Glauber dynamics of a soft Widom–Rowlinson mixture on the anisotropic honeycomb lattice

Every site of the anisotropic honeycomb lattice (each site has 2 zigzag bonds and 1 vertical bond) has a particle A or B, or none (0). A configuration's weight has a factor 1/3 per zigzag bond that joins A to B, 0 per vertical bond that joins A to B and 1/2 per particle. At rate 1 each site is redrawn given the rest. Bound the generator's least nonzero decay rate Δ, for all large periodic systems whose sides are multiples of 6 cells.

All bounds and ranges are rounded outwards (lower limits down, upper ones up). The percentage width comes from the printed bounds.

Dobrushin's bound. A one-site difference between two coupled copies heals at rate 1. It spreads to a neighbour no faster than its influence, the total variation by which it changes that neighbour's law. So Δ ≥ 1 − Σ influence. Throughout, outside neighbours are treated as independent, even if shared or adjacent, which only adds cases. A site's law, as one neighbour (the partner) changes, with one row for each value of its odds, up to symmetry:
other neighbours | odds A:0:B without the partner | odds if the partner is A, 0, B | influence
zigzag bond:
zigzag 0, vertical 0 | 1:2:1 | 3:6:1, 1:2:1, 1:6:3 | 1/5
zigzag A, vertical A | 1:2:0 | 1:2:0, 1:2:0, 1:6:0 | 4/21
zigzag A, vertical B | 0:6:1 | 0:18:1, 0:6:1, 0:6:1 | 12/133
zigzag A, vertical 0 | 3:6:1 | 9:18:1, 3:6:1, 1:6:1 | 11/56
vertical bond:
zigzag AB | 1:6:1 | 1:6:0, 1:6:1, 0:6:1 | 1/7
zigzag 00 | 1:2:1 | 1:2:0, 1:2:1, 0:2:1 | 1/3
zigzag A0 | 3:6:1 | 1:2:0, 3:6:1, 0:6:1 | 1/3
zigzag AA | 9:18:1 | 1:2:0, 9:18:1, 0:18:1 | 1/3
Here 1 − (2·1/5 + 1·1/3) gives Δ ≥ 4/15.

Pairs. Minus the generator is a sum H of projectors hₓ = 1 − (conditional average over site x), which commute unless adjacent, so H² ≥ H + Σ{h,h′} over bonds. Also {h,h′} ≥ −c(h + h′), with c the two sites' maximal correlation given the rest. The largest distinct values:
bond | their odds without each other | joint weights | c²
zigzag | 1:2:1, 1:2:1 | [[3,6,1], [6,12,6], [1,6,3]] | 1/25
vertical | 1:2:1, 1:2:1 | [[1,2,0], [2,4,2], [0,2,1]] | 1/9
So the largest c on each bond equals the largest influence, and this gains nothing on Dobrushin.

The coefficient of h may depend on the other sites, which h leaves alone. An exact check shows {h,h′} + ah + a′h′ ≥ 0 with these a, listed by the site's odds without its partner, for partner A, 0, B:
zigzag bond: 1:2:0 → 0.03, 0.13, 0.64; 3:6:1 → 0.19, 0.17, 0.27; 1:2:1 → 0.23, 0.19, 0.23; 1:6:0 → −0.13, 0.12, 0.53; 1:6:3 → 0.27, 0.17, 0.19; 0:6:1 → 0.53, 0.12, −0.13; 0:2:1 → 0.64, 0.13, 0.03
vertical bond: 9:18:1 → 0.64, 0.31, −0.36; 3:6:1 → 0.53, 0.29, −0.07; 1:6:1 → 0.18, 0.14, 0.18; 1:6:3 → −0.07, 0.29, 0.53; 1:18:9 → −0.36, 0.31, 0.64; 1:2:1 → 0.42, 0.31, 0.42
Over its bonds, a site's a add up, for example, to 0.03 + 0.13 + 0.53 = 0.69 amid zigzag A0, vertical A; 0.17 + 0.23 + 0.29 = 0.69 amid zigzag A0, vertical 0; 0.27 + 0.27 + 0.14 = 0.68 amid zigzag AB, vertical 0; 2·0.13 + 0.42 = 0.68 amid zigzag 00, vertical A; 2·0.19 + 0.31 = 0.69 amid zigzag 00, vertical 0; 2·0.13 + 0.42 = 0.68 amid zigzag 00, vertical B; 0.17 + 0.23 + 0.29 = 0.69 amid zigzag 0B, vertical 0; 2·0.53 − 0.36 = 0.7 amid zigzag BB, vertical A. The largest possible sum is 0.7, so Δ ≥ 0.3.

Clusters. A semidefinite program shares the products in H² among the bonds and the connected sets of k sites, so that each set's Σb{h,h′} + Σah is ≥ 0 for every boundary. Then Δ ≥ 1 − Σa, summed over the sets that contain a site.
k | shapes | boundary cases | Δ ≥ (each a constant) | Δ ≥ (each a depends on the neighbours) | unknowns in the latter | seconds
2 | 2 | 49 | 0.266 | 0.326 | 39 | 0.07
3 | 2 | 259 | 0.342 | 0.394 | 149 | 2
Without the positive products of non-neighbours, k = 3 gives 0.354.

Upper bound. Δ ≤ ⟨H²⟩/⟨H⟩ for any test function. Take Σεₓuₓ, with u = 1, 0, −1 on A, 0, B and ε of one sign. With dₓ = hₓuₓ, the ratio is 1 + 2Σ_bonds Re(ε*ε′)⟨dd′⟩/Σ_sites |ε|²⟨d²⟩. Each average lies between its extremes over all boundary conditions of a surrounding patch:
patch | ⟨d²⟩ | ⟨dd′⟩ zigzag | ⟨dd′⟩ vertical | Δ ≤
6 sites (0.02 s) | 0.296 to 0.389 | −0.0645 to −0.039 | −0.112 to −0.074 | 0.610
10 sites (0.05 s) | 0.305 to 0.332 | −0.054 to −0.0408 | −0.0973 to −0.0769 | 0.523
12 sites (0.4 s) | 0.311 to 0.331 | −0.049 to −0.042 | −0.09 to −0.0788 | 0.509
Per cell, the last is 1 + (−4·0.042 − 2·0.0788)/(2·0.331). So 0.394 ≤ Δ ≤ 0.509, a width of 23% of the upper bound.